Anticommutation bounds for the XY model on a wheel of 10 with spokes to alternate sites

With Pauli matrices X, Y, Z on 11 sites, H is the sum of
3XᵢXⱼ − YᵢYⱼ on i–j = 1–2, 1–10, 1–11, 2–3, 3–4, 3–11, 4–5, 5–6, 5–11, 6–7, 7–8, 7–11, 8–9, 9–10, 9–11
Bound its lowest eigenvalue E₀.

Bounds, including those on the stars' eigenvalues, are rounded outwards (lower ones down, upper ones up). Percentages come from the printed bounds.

The 30 terms alone give E₀ ≥ −15×3 − 15×1 = −60. If strings P anticommute in pairs, (Σ cP)² = Σ c². Split H into such groups, and add up their minima:
  3X₁X₂ − Y₁Y₁₁ ≥ −√10
  −Y₁Y₂ + 3X₁X₁₀ ≥ −√10
  −Y₁Y₁₀ + 3X₁X₁₁ ≥ −√10
  3X₂X₃ − Y₃Y₄ ≥ −√10
  −Y₂Y₃ + 3X₃X₄ ≥ −√10
  3X₃X₁₁ − Y₅Y₁₁ ≥ −√10
  −Y₃Y₁₁ + 3X₇X₁₁ ≥ −√10
  3X₄X₅ − Y₅Y₆ ≥ −√10
  −Y₄Y₅ + 3X₅X₁₁ ≥ −√10
  3X₅X₆ − Y₆Y₇ ≥ −√10
  3X₆X₇ − Y₇Y₈ ≥ −√10
  3X₇X₈ − Y₇Y₁₁ ≥ −√10
  3X₈X₉ − Y₉Y₁₁ ≥ −√10
  −Y₈Y₉ + 3X₉X₁₀ ≥ −√10
  −Y₉Y₁₀ + 3X₉X₁₁ ≥ −√10
So E₀ ≥ −15×√10 ≥ −47.435.

Or split H into stars, each with half of each of one site's bonds. Their lowest eigenvalues are at least −4.646 for {1,3,5,7,9}, −3.163 for {2,4,6,8,10} and −7.608 for {11}, so E₀ ≥ −46.653.

From above, take a stabilizer state with X₁X₂ = X₁X₁₀ = X₁X₁₁ = X₂X₃ = X₃X₄ = X₄X₅ = X₅X₆ = X₆X₇ = X₇X₈ = X₈X₉ = −1. Then X₃X₁₁ = X₁X₂·X₁X₁₁·X₂X₃ = −1, X₅X₁₁ = X₁X₂·X₁X₁₁·X₂X₃·X₃X₄·X₄X₅ = −1, X₇X₁₁ = X₁X₂·X₁X₁₁·X₂X₃·X₃X₄·X₄X₅·X₅X₆·X₆X₇ = −1, X₉X₁₀ = X₁X₂·X₁X₁₀·X₂X₃·X₃X₄·X₄X₅·X₅X₆·X₆X₇·X₇X₈·X₈X₉ = −1 and X₉X₁₁ = X₁X₂·X₁X₁₁·X₂X₃·X₃X₄·X₄X₅·X₅X₆·X₆X₇·X₇X₈·X₈X₉ = −1. The other 15 terms average 0, as each anticommutes with one of these (Y₁Y₂ with X₁X₁₀, Y₁Y₁₀ with X₁X₂, Y₁Y₁₁ with X₁X₂, Y₂Y₃ with X₁X₂, Y₃Y₄ with X₂X₃, Y₃Y₁₁ with X₁X₁₁, Y₄Y₅ with X₃X₄, Y₅Y₆ with X₄X₅, …). So E₀ ≤ −15×3 = −45.

A Lanczos vector on 2048 states certifies E₀ ≤ −45.70439. Relative to that upper bound, the groups are 3.8% off, the stars 2.1% and the stabilizer state 1.5%. A moment bound minimizes ⟨H⟩ requiring only ⟨O†O⟩ ≥ 0, for O in the span of 1 and:
  the 33 single Paulis (27 moments after symmetry): no gain over −60
  the 30 terms, knowing only which anticommute (Lovász): E₀ ≥ −47.435, 3.8% off
  the terms, with their true products (47 moments): E₀ ≥ −47.435, 3.8% off
  + all strings on a site or bond (192 moments, 0.2 s): E₀ ≥ −45.889, 0.40% off
  + products of touching terms (413 moments, 1 s): E₀ ≥ −45.7110, 0.014% off
  + products of any two terms (1279 moments, 40 s): E₀ ≥ −45.7046, <0.001% off

Uncertified means of each type of term:
term | Lovász | last relaxation | a ground state
XX | −0.949 | −0.984 | −0.984
YY | 0.316 | 0.095 | 0.095